Free energy of the Ising antiferromagnet on the checkerboard lattice with two types of bond

The infinite checkerboard lattice has sites A and B in each cell (x,y). With a bare letter meaning cell 0, the bonds of type 1 are the translates of A–B, A–B(1,0), A–B(0,−1) and A–B(1,−1); those of type 2 are the translates of A–A(1,0) and B–B(0,1). Each site has a spin + or −, and δᵢⱼ is 1 for equal spins and 0 otherwise. The Boltzmann weight has a factor (3/5)^δᵢⱼ for each bond of type 1 and (2/3)^δᵢⱼ for each bond of type 2. Up to a shift of the energy's zero, that is H = −ΣJσᵢσⱼ with βJ₁ = −0.255 and βJ₂ = −0.203. Z sums these weights on a box of N sites with free boundaries. Bound p = lim (ln Z)/N, which is −βf per site.

Bounds are rounded outwards (lower ones down, upper ones up). Gaps and percentages come from the printed numbers.

The best product state found is uniform. By Gibbs–Bogoliubov, p is at least any state's entropy plus its mean log weight, here ln 2 + ln(3/5) + (1/2) ln(2/3), so p ≥ −0.0205.

Order the sites by y, then x, then letter, and write the weight as a product of one factor W per site, which depends on that site and on a few earlier ones, its shield. Summing over the last site turns its W into a number R(shield), and so on backwards, so each site multiplies Z by between min R and max R. Moving a positive factor from some sites in one W to their translates in another leaves p unchanged, and can make R more even. Each site is numbered 0, and its shield 1, 2, … is the first k of its list.
A: A(−1,0), B(1,−1), B(0,−1), B(2,−1), B(−1,0), B(3,−1), B(−2,0), B(4,−1), B(−3,0), B(5,−1), B(−4,0), B(6,−1)
B: A, A(−1,0), B(0,−1), B(−1,0), B(−2,0), B(1,−1), B(2,−1), B(−3,0), B(3,−1), B(−4,0), B(4,−1), B(−5,0)
Shield states are listed up to reversing all spins.

With nothing moved, only the sites that interact with site 0 matter.
A: W = (3/5)^(δ₀₂ + δ₀₃) · (2/3)^δ₀₁, so R(+++) = 6/25 + 1 = 31/25, R(++−) = R(+−+) = 2/5 + 3/5 = 1, R(+−−) = 2/3 + 9/25 = 77/75.
B: W = (3/5)^(δ₀₁ + δ₀₂) · (2/3)^δ₀₃, so R(+++) = 6/25 + 1 = 31/25, R(++−) = 9/25 + 2/3 = 77/75, R(+−+) = R(+−−) = 2/5 + 3/5 = 1.
Hence 1 × 1 ≤ e^(2p) ≤ 31/25 × 31/25, and 0.000 ≤ p ≤ 0.216.

At k = 3, move factors from 1,3 of A to 0,2 of A; 1,2 of B to 0,1 of A; 1,3 of B to 0,3 of A and 2,3 of B to 0,2 of A.
A: W = (3/5)^(δ₀₂ + δ₀₃) · (2/3)^δ₀₁ · (10/9)^(δ₀₂ − δ₁₃) · (9/8)^δ₀₁ · (11/10)^(δ₀₂ + δ₀₃), so R(+++) = 0.327 + 0.900 = 1.227, R(++−) = 0.550 + 0.660 = 1.210, R(+−+) = 0.446 + 0.660 = 1.106, R(+−−) = 0.750 + 0.484 = 1.234.
B: W = (3/5)^(δ₀₁ + δ₀₂) · (2/3)^δ₀₃ · (8/9)^δ₁₂ · (10/11)^(δ₁₃ + δ₂₃), so R(+++) = 64/363 + 800/1089 = 992/1089, R(++−) = 8/25 + 16/27 = 616/675, R(+−+) = R(+−−) = 4/11 + 6/11 = 10/11.
Hence, rounding outwards, 1.105 × 10/11 ≤ e^(2p) ≤ 1.234 × 616/675, and 0.002 ≤ p ≤ 0.060.

At k = 4, move factors from 1,2 of A to 0,4 of A; 1,3 of A to 0,2 of A; 2,3 of A to 0,4 of B; 1,2 of B to 0,1 of A; 1,3 of B to 0,3 of A and 2,3 of B to 0,2 of A.
A: W = (3/5)^(δ₀₂ + δ₀₃) · (2/3)^δ₀₁ · (20/19)^(δ₀₄ − δ₁₂) · (17/16)^(δ₀₂ − δ₁₃) · (17/18)^δ₂₃ · (9/8)^δ₀₁ · (12/11)^δ₀₃ · (19/17)^δ₀₂, so R(++++) = 0.311 + 0.844 = 1.155, R(+++−) = 1.184, R(++−+) = 1.156, R(++−−) = 1.162, R(+−++) = 1.157, R(+−+−) = 1.168, R(+−−+) = 0.746 + 0.440 = 1.186, R(+−−−) = 1.172.
B: W = (3/5)^(δ₀₁ + δ₀₂) · (2/3)^δ₀₃ · (18/17)^δ₀₄ · (8/9)^δ₁₂ · (11/12)^δ₁₃ · (17/19)^δ₂₃, so R(++++) = 0.1853 + 0.7290 = 0.9143, R(+++−) = 0.9469, R(++−+) = 0.9314, R(++−−) = 0.9475, R(+−++) = 0.9382, R(+−+−) = 0.36667 + 0.58235 ≈ 0.9490, R(+−−+) = 0.9263, R(+−−−) = 0.9158.
Hence, rounding outwards, 1.155 × 0.9143 ≤ e^(2p) ≤ 1.187 × 0.9491, and 0.027 ≤ p ≤ 0.060.

Next, arbitrary moved factors are optimized for each side separately, the lower one by a local search. The upper bound is then the Markov entropy decomposition, which replaces the entropy per site by that of a site given its shield. Gaps are relative to Δ = p + 0.0204, the gain over uniformly random states, which is 0.0645 at the midpoint of the best bounds.
k | shield states | p ≥ | p ≤ | gap/Δ | time
3 | 8 | 0.025 | 0.058 | 51% | 0.05 s
4 | 16 | 0.0387 | 0.0488 | 16% | 0.06 s
5 | 32 | 0.0404 | 0.0470 | 10% | 0.06 s
6 | 64 | 0.0430 | 0.0451 | 3.3% | 0.07 s
8 | 256 | 0.04388 | 0.04424 | 0.56% | 0.2 s
10 | 1,024 | 0.044033 | 0.044094 | 0.095% | 1 s
12 | 4,096 | 0.044058 | 0.044069 | 0.017% | 21 s

Adding B(3,−1) for A and B(1,−1) for B at k = 6 divides the gap by 3.1, while adding B(−1,0) for A and B(−2,0) for B at k = 5 removes 35% of it. The Bethe approximation, 0.0645, lies 32% of Δ above the best upper bound. At k = 8, the upper bound is 0.216 with nothing moved, no better with one-site factors, 0.04457 with pairs, no better with triples and 0.04424 with four-site factors, as with all factors.

The local distribution that attains the k = 12 upper bound has, uncertified, ⟨δᵢⱼ⟩ = 0.409 on type 1 and ⟨δᵢⱼ⟩ = 0.452 on type 2, against 0.500 and 0.500 in the product state. With the weight (2/3)^(δᵢⱼ) changed to w^(δᵢⱼ), the bounds on p are these.
w | product state ≥ | k = 8 ≥ | k = 8 ≤
1/3 | −0.361 | −0.2071 | −0.2044
1/2 | −0.165 | −0.07509 | −0.07408
3/5 | −0.074 | −0.00228 | −0.00176
2/3 | −0.021 | 0.04388 | 0.04424
3/4 | 0.038 | 0.09920 | 0.09941
4/5 | 0.070 | 0.131224 | 0.131319
7/8 | 0.115 | 0.17762 | 0.17777